Is FSrBr linear or bent?

Let ρ be the departure of the F–Sr–Br angle of FSrBr from 180°, in radians, and model the bend as motion in a whole plane with radius ρ. In cm⁻¹,

H = −0.348∇² + V, V = −880.1ρ² + 1466.4ρ⁴.

V was fitted to MP2/def2-TZVPP energies along a relaxed scan, cut at ρ = 0.6 to suit the fit (rms error 1 cm⁻¹), and K = 0.348 comes from the mass-weighted length of that path's inner part; the rounded numbers define H. Its levels E(n, ℓ) have n radial nodes and angular momentum ℓ. Bound γ = 1 − 4[E(0,1) − E(0,0)]/[E(1,0) − E(0,0)], which is −1 for a harmonic linear molecule and +1 for a rigidly bent one. All claims are about this model, not about experiment.

Bounds, including derived ones, are rounded outwards (lower ones down, upper ones up). Slacks come from the printed numbers.

V is lowest, −132.05, at an angle of 148.6°. Put t = ρ². The uncertainty relation in sector ℓ is ⟨−∇²⟩⟨t⟩ ≥ (ℓ + 1)², so a line under V(t) gives a bound. V exceeds its tangent at t = b by 1466.4(t − b)². For ℓ = 0, b = 0.3014 gives −133.21 + 2√(0.348·3.84592), so E(0,0) ≥ −131. For ℓ = 1, b = 0.305 gives −136.41 + 4√(0.348·14.404), so E(0,1) ≥ −128. For ℓ = 2, b = 0.311 gives −141.83 + 6√(0.348·32.0008), so E(0,2) ≥ −122.

From above, the radial function ρ^p exp(−kt) has ⟨tʲ⟩ = (p + 1)…(p + j)/(2k)ʲ and kinetic energy 2Kk(1 + ℓ²/p), or 2Kk at ℓ = 0. For ℓ = 0, p = 9 and k = 17.5 give kinetic energy 12.180 and ⟨V⟩ = −251.457 + 131.677, so E(0,0) ≤ −107.60. For ℓ = 1, p = 9 and k = 17.4 give kinetic energy 13.456 and ⟨V⟩ = −252.902 + 133.195, so E(0,1) ≤ −106.25. For ℓ = 2, p = 10 and k = 18.7 give kinetic energy 18.221 and ⟨V⟩ = −258.853 + 138.383, so E(0,2) ≤ −102.24.

Barta's bound, the least local energy Hψ/ψ of a nodeless radial function, can follow the shape of V. The function exp(−35.96t)(1 + 2.92t)^22 has local energy

(−39.3658 − 1701.03t + 5020.48t² − 14288t³ + 12503.1t⁴)/(1 + 2.92t)²,

which dips to −108.827 at t = 0.2 and −108.790 at t = 0.37. The table gives its minimum, checked by Sturm's theorem, and each bound's slack, which is its distance to the opposite bound in the last row of the final table, relative to the zero-point energy 23.79.

ℓ | Barta's function | bound | slack | slack of the tangent | slack from above
0 | exp(−35.96t)(1 + 2.92t)^22 | −108.83 | 2.4% | 96% | 2.8%
1 | ρ exp(−38.85t)(1 + 2.32t)^26 | −107.28 | 1.6% | 89% | 2.7%
2 | ρ² exp(−41.79t)(1 + 1.87t)^31 | −103.15 | 1.3% | 81% | 2.5%

E(1,0) has a node, so Barta's bound does not reach it. Write V = −396.51456 + 644.956ρ² + 1466.4(ρ² − 0.52)², and replace the square of R = ρ² − 0.52 by RPR ≤ R², where P projects on N states of the oscillator in front, as Bazley and Fox do. That lowers every level and leaves a finite matrix. With Ritz values from above, in N + 1 states:

N | E(0,0) | E(0,1) | E(0,2) | E(1,0) | γ | time
2 | [−248, −68] | [−219, −78] | [−189, −82] | [−187, −3] | no bound | 10 ms
4 | [−135, −104] | [−113.9, −105.3] | [−104.0, −102.4] | [−88, −47] | [−6.5, 1.0] | 10 ms
6 | [−109.01, −108.21] | [−107.30, −106.84] | [−102.99, −102.81] | [−64.9, −62.8] | [0.79, 0.93] | 10 ms
8 | [−108.2721, −108.2637] | [−106.8966, −106.8865] | [−102.8453, −102.8394] | [−63.059, −62.998] | [0.8773, 0.8793] | 20 ms
10 | [−108.26478, −108.26459] | [−106.88799, −106.88771] | [−102.84040, −102.84022] | [−63.0111, −63.0082] | [0.878279, 0.878330] | 20 ms
12 | [−108.26463, −108.26461] | [−106.88777, −106.88775] | [−102.84025, −102.84024] | [−63.008690, −63.008605] | [0.878302, 0.878307] | 20 ms

So in this model FSrBr is quasi-linear, on the bent side. Its ground level lies below the barrier to linearity, by about 108 cm⁻¹. E(1,0) − E(0,2), which is zero for an oscillator, lies in [39.831, 39.832].

Gaps and ratios use the printed bounds unless stated. Intermediate decimals and uncertified values are each rounded from full precision. The verdict uses the row N = 12.